Partition function of an Ising ferromagnet on a preferential-attachment graph

Spins σ = ±1 on sites a to m have H = −ΣJσσ′ over 22 bonds.
J = 1: ad, ae, ah, aj, am, bc, cg, eh, ek, hm, jl
J = 2: ac, af, ai, ak, al, bg, de
J = 3: cd, ef, gj, hi
Bound ln Z at kT = 6.

Bounds are rounded outwards (lower ones down, upper ones up), and the gaps between them come from the printed numbers.

As a trial state, keep only the tree ac, af, ai, ak, al, am, bg, cd, cg, ef, gj, hi. Correlations multiply along it, with t₁ = tanh(1/6) = 0.1651, t₂ = tanh(1/3) = 0.3215 and t₃ = tanh(1/2) = 0.4621, so the other bonds' J⟨σσ⟩ are: ad via c, t₂t₃; ae via f, t₂t₃; ah via i, t₂t₃; aj via cg, t₁t₂t₃; bc via g, t₁t₂; de via caf, 2t₂²t₃²; eh via fai, t₂²t₃²; ek via fa, t₂²t₃; hm via ia, t₁t₂t₃; jl via gca, t₁t₂²t₃. Gibbs–Bogoliubov adds (t₁t₂ + 3t₂t₃ + 2t₁t₂t₃ + t₂²t₃ + t₁t₂²t₃ + 3t₂²t₃²)/T to 13 ln 2 + 6 ln cosh(1/3) + 2 ln cosh(1/6) + 4 ln cosh(1/2), so ln Z ≥ 9.957. Retuning the tree's correlations gives 10.002, with af moving most, to 0.49.

If a random tree contains each bond with probability ρ, then H is the mean of tree models with couplings J/ρ, and convexity bounds ln Z from above. With the two trees
ac, ad, ae, af, ai, al, bg, cg, ek, gj, hi, hm
ah, aj, ak, am, bc, cd, de, ef, eh, gj, hi, jl
equally likely, ln Z ≤ 13 ln 2 + (7/2) ln cosh(2/3) + (11/2) ln cosh(1/3) + ln cosh(1) + 2 ln cosh(1/2) ≤ 10.712. Weighting all spanning trees by Π|J| makes ρ = |J| times the effective resistance: it runs from about 0.21 on ae to about 0.82 on gj. The unrounded values give 10.623.

Any n sites can hold Σρ ≤ n − 1, and within that limit the best ρ evens out |J|/ρ. Taking the densest part each time, and then contracting it, gives the bonds among a, c, d, e, f, h, i, with Σ|J| = 21 for six tree bonds; then gj, with Σ|J| = 3 for one tree bond; then ak, ek, with Σ|J| = 3 for one tree bond; then aj, al, bc, bg, cg, jl, with Σ|J| = 8 for three tree bonds; then am, hm, with Σ|J| = 2 for one tree bond. So ln Z ≤ 13 ln 2 + 6 ln cosh(7/12) + 2 ln cosh(1/2) + 3 ln cosh(4/9) + ln cosh(1/3) ≤ 10.561, whatever the signs.

Splitting Z by the relative signs of some spins merges them into one, which feels the sum of their fields. Each line bounds one branch's ln Z with its own best ρ, after any constant ΣJσσ′/T among the merged spins.
a = e: field 2c + 3d + 5f + 2h + 2i + j + 3k + 2l + m; 1/6 + 12 ln 2 + ln cosh(5/6) + 2 ln cosh(2/3) + 2 ln cosh(7/12) + 2 ln cosh(1/2) + 3 ln cosh(4/9) + ln cosh(1/3) ≤ 10.117
a = −e: field 2c − d − f + 2i + j + k + 2l + m; −1/6 + 12 ln 2 + 4 ln cosh(1/2) + 3 ln cosh(4/9) + 2 ln cosh(1/3) + 2 ln cosh(1/6) ≤ 9.056
a = e = d: field 5c + 5f + 2h + 2i + j + 3k + 2l + m; 2/3 + 11 ln 2 + 2 ln cosh(5/6) + 2 ln cosh(7/12) + 2 ln cosh(1/2) + 3 ln cosh(4/9) + ln cosh(1/3) ≤ 9.823
a = e = −d: field −c + 5f + 2h + 2i + j + 3k + 2l + m; −1/3 + 11 ln 2 + ln cosh(5/6) + 2 ln cosh(7/12) + 2 ln cosh(1/2) + 4 ln cosh(3/8) + ln cosh(1/3) ≤ 8.497
a = −e = d: field 5c − f + 2i + j + k + 2l + m; −1/3 + 11 ln 2 + ln cosh(5/6) + 2 ln cosh(1/2) + 3 ln cosh(4/9) + 2 ln cosh(1/3) + 2 ln cosh(1/6) ≤ 8.269
a = −e = −d: field −c − f + 2i + j + k + 2l + m; 11 ln 2 + 2 ln cosh(1/2) + 4 ln cosh(3/8) + 2 ln cosh(1/3) + 2 ln cosh(1/6) ≤ 8.277
The table sums Z over these branches and those of further splits, giving each its own retuned tree for the lower bound. The spins are picked greedily for the upper bound, in an untimed search. Gaps are relative to ln Z − 13 ln 2, which by enumeration is 1.196.
spins merged | ln Z ≥ | ln Z ≤ | gap | time
ae | 10.102 | 10.415 | 26% | 0.1 s
aed | 10.132 | 10.348 | 18% | 0.2 s
aedh | 10.166 | 10.296 | 11% | 0.4 s
aedhl | 10.183 | 10.262 | 6.6% | 0.5 s
aedhlg | 10.201 | 10.240 | 3.3% | 0.9 s
aedhlgb | 10.207 | 10.208 | 0.084% | 0.2 s

Of nine rings of 3 bonds, none is frustrated; of eleven rings of 4 bonds, none is frustrated. Enumeration gives the levels −37 (×2), −33 (×2), −31 (×6), −29 (×2), … and ln Z = 10.207. Bethe's choice ρ = 1 gives 10.025, which the bounds already show to be too low. At other temperatures, without branching, ln Z is bounded as follows.
T | tree ≥ | exact | reweighted ≤
24 | 9.06 | 9.08 | 9.12
12 | 9.23 | 9.29 | 9.42
3 | 13.95 | 14.09 | 14.54
3/2 | 25.49 | 25.50 | 25.61